Critical couplings of the well (e^(−r) − e^(−2r))/r, from Birman–Schwinger traces

In the continuum in three dimensions, H = −∇² − g v(r) (ħ = 1, mass ½), with v(r) = (e^(−r) − e^(−2r))/r. Bound states with ℓ = 0 appear at couplings g₁ < g₂ < …. Bound the first two from the sums Tₙ = Σⱼ gⱼ⁻ⁿ, then repeat for ℓ = 1 and for ℓ = 2.

Bounds are rounded outwards (lower ones down, upper ones up). Percentages come from the printed numbers.

At zero energy the radial function is f, with f″ + 2f′/r = −g v f and f(0) = 1. It decays when the Jost function D(g) = f(∞) vanishes. Expanding f = Σ(−g)ⁿfₙ gives f₀ = 1 and fₙ₊₁(r) = ∫₀^r s v(s) [1 − s/r] fₙ(s) ds, and these nested integrals were enclosed with piecewise Taylor polynomials in 0.2 s. With D = Σ(−g)ⁿdₙ:

d₁ = ∫ r v dr = 1/2 = 0.5
d₂ ≈ 0.06368420, d₃ ≈ 0.003626481, d₄ ≈ 0.0001164884, d₅ ≈ 2.398602×10⁻⁶, d₆ ≈ 3.433345×10⁻⁸

Decimals are shown rounded, and later steps use unrounded values. D is the determinant Π(1 − g/gⱼ) of a positive kernel, so T₁ = d₁, T₂ = d₁T₁ − 2d₂, and so on by Newton's identities:

T₂ ≈ 0.25000000 − 0.12736841 ≈ 0.12263159
T₃ ≈ 0.061315795 − 0.031842102 + 0.010879442 ≈ 0.040353135
T₄ ≈ 0.020176568 − 0.007809695 + 0.001813240 − 0.000465954 ≈ 0.013714159
T₅ ≈ 0.0046856922, T₆ ≈ 0.0016025188

Positivity means Tₙ^(−1/n) < g₁ < Tₙ₋₁/Tₙ. By Bonferroni's inequalities, the first zero of D cut off at order n is a lower bound for odd n and an upper one for even n. A validated node count gives 2.92327835 < g₁ < 2.92327836, and brackets give each printed bound's relative error, from the middle of that interval.

n | Tₙ^(−1/n) | Tₙ₋₁/Tₙ | zero at order n
1 | 2.00 (32%) | none | 2.00 (32%)
2 | 2.855 (2.3%) | 4.08 (40%) | none
3 | 2.9154 (0.27%) | 3.04 (4.0%) | 2.887 (1.2%)
4 | 2.9221 (0.040%) | 2.943 (0.67%) | 2.9257 (0.083%)
5 | 2.92311 (0.0058%) | 2.9269 (0.12%) | 2.923179 (0.0034%)
6 | 2.923251 (0.00094%) | 2.92396 (0.023%) | 2.9232815 (0.00011%)

Four traces also define a 2×2 Ritz problem, (T₁ − gT₂)(T₃ − gT₄) = (T₂ − gT₃)², or g² − 35.73078g + 96.19381 = 0. Its roots G₁ ≈ 2.93293 and G₂ ≈ 32.798 give g₁ ≤ 2.9330, 2.0 times closer than T₃/T₄, and g₂ ≤ 32.8. Taking G₂⁻⁴ ≈ 8.64×10⁻⁷ out of T₄ raises that trace's bound from 2.922184 to g₁ ≥ 2.922231, which removes 4.3% of its error. Taking G₁⁻² ≈ 0.11625 out of T₂ gives g₂ ≥ 12.5, which is 17% below the node count's g₂ ≈ 14.975.

For ℓ = 1, the kernel is [1 − (s/r)³]/3:
d₁ = ∫ r v dr/3 = 1/6 ≈ 0.1666667
d₂ ≈ 0.01080769, d₃ ≈ 0.0003800757, d₄ ≈ 8.420819×10⁻⁶
T₂ ≈ 0.027777778 − 0.021615372 ≈ 0.006162406
T₃ ≈ 0.0010270676 − 0.0018012810 + 0.0011402272 ≈ 0.0003660138
T₄ ≈ 0.000061002306 − 0.000066601346 + 0.000063345957 − 0.000033683274 ≈ 0.00002406364
Then g² − 122.5290g + 1607.609 = 0, so 14.27 ≤ g₁ ≤ 14.95 and, from T₃, 24.7 ≤ g₂ ≤ 107.6.

For ℓ = 2, the kernel is [1 − (s/r)⁵]/5:
d₁ = ∫ r v dr/5 = 0.1
d₂ ≈ 0.004301381, d₃ ≈ 0.0001077710, d₄ ≈ 1.793065×10⁻⁶
T₂ ≈ 0.01000000 − 0.008602762 ≈ 0.001397238
T₃ ≈ 0.00013972383 − 0.00043013809 + 0.00032331313 ≈ 0.00003289887
T₄ ≈ 3.28988720×10⁻⁶ − 6.01005389×10⁻⁶ + 0.00001077710448 − 7.17226125×10⁻⁶ ≈ 8.846765×10⁻⁷
Then g² − 276.3908g + 8698.893 = 0, so 32.60 ≤ g₁ ≤ 36.3 and, from T₃, 43.8 ≤ g₂ ≤ 241.

In these two cases node counts give g₁ ≈ 14.406 and 33.505, and g₂ ≈ 33.819 and 60.281, so g₂/g₁ goes from 5.12 to 2.35 and 1.80. Bargmann's 1/T₁ now falls short of g₁ by 58% and 70%, and T₂^(−1/2) by 12% and 20%. These intervals don't order the second ℓ = 0 level and the first ℓ = 2 level, which the node count puts at g ≈ 14.975 and 33.505.